Shooting with a truncated series for a Coulomb-plus-quadratic potential in three dimensions

(a) A particle in three dimensions has H = −∇² + V with V = r²/10 − 2/r (ħ²/2m = 1). E₀ is its lowest energy. Enclose E₀ with a few terms of a Taylor series.
(b) E₀ is its lowest energy with angular momentum ℓ = 1. The rest is as in (a).

Bounds are rounded outwards (lower ones down, upper ones up). Gaps and percentages come from the rounded numbers as printed.

(a) The ground state has no node, so work among radial states. Here ∇²ψ = ψ″ + 2ψ′/r, with weight r².

Solve (H − E)Pφ = 0 by a series P = Σcₙrⁿ with c₀ = 1, and cut it off, leaving (H − E)Pφ = Rφ. If P > 0 and R ≥ 0, Barta's inequality gives E₀ ≥ E. If R ≤ 0 up to a first zero of P, then Pφ cut off there is a trial state, and E₀ ≤ E.

With E = −9/10 and φ = e^(−3r/2), n(n + 1)cₙ = (3n − 2)cₙ₋₁ − (27/20)cₙ₋₂ + (1/10)cₙ₋₄. So c₁ = 1/2 and c₂ = (2 − 27/20)/6 = 13/120. Stopping there,
  P = 13r²/120 + r/2 + 1 > 0
  R = 13r⁴/1200 + r³/20 − 37r²/800 + r/12 = r(r − 1)²(13r/1200 + 43/600) + 69r²/800 + 7r/600 ≥ 0
so E₀ ≥ −9/10 = −0.9.

With E = −2/3 and φ = e^(−r), n(n + 1)cₙ = (2n − 2)cₙ₋₁ − (1/3)cₙ₋₂ + (1/10)cₙ₋₄. So c₁ = 0/2 = 0 and c₂ = (−1/3)/6 = −1/18. Stopping there,
  P(6) = 1 − 2 < 0
  −R = r⁴/180 − 16r²/135 + 2r/9 = (1/180)r²(r − 3)² + (1/30)r(r − 91/36)² + 359r/38880 ≥ 0 up to r = 6
so E₀ ≤ −2/3 < −0.666.

With E = −3/4 and φ = e^(−3r/2), n(n + 1)cₙ = (3n − 2)cₙ₋₁ − (3/2)cₙ₋₂ + (1/10)cₙ₋₄. So c₁ = 1/2, c₂ = (2 − 3/2)/6 = 1/12, c₃ = (7/12 − 3/4)/12 = −1/72 and c₄ = (−5/36 − 1/8 + 1/10)/20 = −59/7200. Stopping there,
  P(6) = 1 + 3 + 3 − 3 − 531/50 < 0
  −R = 59r⁶/72000 + r⁵/720 − 33r⁴/1600 + 257r³/7200 = r³(r − 5/2)²(59r/72000 + 79/14400) + 97r⁴/57600 + 9r³/6400 ≥ 0 up to r = 6
so E₀ ≤ −3/4 = −0.75.

So −0.900 ≤ E₀ ≤ −0.750, a gap of 11% of the kinetic energy (1.35). Numerically (uncertified) E₀ ≈ −0.7688. On the same scale the lower bound misses it by 9.7%, and the upper bounds −0.666 and −0.750 by 7.6% and 1.4%.

(b) Writing ψ = rYf(r), with Y a spherical harmonic, makes f a radial function in 5 dimensions, with ∇²f = f″ + 4f′/r and weight r⁴.

With E = 1/2 and φ = e^(−3r/2), n(n + 3)cₙ = (3n + 1)cₙ₋₁ − (11/4)cₙ₋₂ + (1/10)cₙ₋₄. So c₁ = 4/4 = 1 and c₂ = (7 − 11/4)/10 = 17/40. Stopping there,
  P = 17r²/40 + r + 1 > 0
  R = 17r⁴/400 + r³/10 − 171r²/160 + 3r/2 = (17/400)r²(r − 2)² + (27/100)r(r − 7/3)² + 17r²/800 + 3r/100 ≥ 0
so E₀ ≥ 1/2 = 0.5.

With E = 1 and φ = e^(−r), n(n + 3)cₙ = 2ncₙ₋₁ − 2cₙ₋₂ + (1/10)cₙ₋₄. So c₁ = 2/4 = 1/2, c₂ = (2 − 2)/10 = 0 and c₃ = (−1)/18 = −1/18. Stopping there,
  P(5) = 1 + 5/2 − 125/18 < 0
  −R = r⁵/180 − 29r³/180 + 31r²/90 = r²(r − 3)²(r/180 + 11/360) + (1/360)r²(5 − r)² ≥ 0 up to r = 5
so E₀ ≤ 1.

With E = 3/4 and φ = e^(−3r/2), n(n + 3)cₙ = (3n + 1)cₙ₋₁ − 3cₙ₋₂ + (1/10)cₙ₋₄. So c₁ = 4/4 = 1, c₂ = (7 − 3)/10 = 2/5, c₃ = (4 − 3)/18 = 1/18, c₄ = (13/18 − 6/5 + 1/10)/28 = −17/1260 and c₅ = (−68/315 − 1/6 + 1/10)/40 = −89/12600. Stopping there,
  P(6) = 1 + 6 + 72/5 + 12 − 612/35 − 9612/175 < 0
  −R = 89r⁷/126000 + 17r⁶/12600 − 337r⁵/12600 + 677r⁴/12600 = r⁴(r − 3)²(89r/126000 + 44/7875) + 53r⁵/126000 + 31r⁴/9000 ≥ 0 up to r = 6
so E₀ ≤ 3/4 = 0.75.

So 0.500 ≤ E₀ ≤ 0.750, a gap of 23% of the kinetic energy (1.09). Numerically (uncertified) E₀ ≈ 0.6523. On the same scale the lower bound misses it by 14%, and the upper bounds 1.000 and 0.750 by 32% and 9.0%.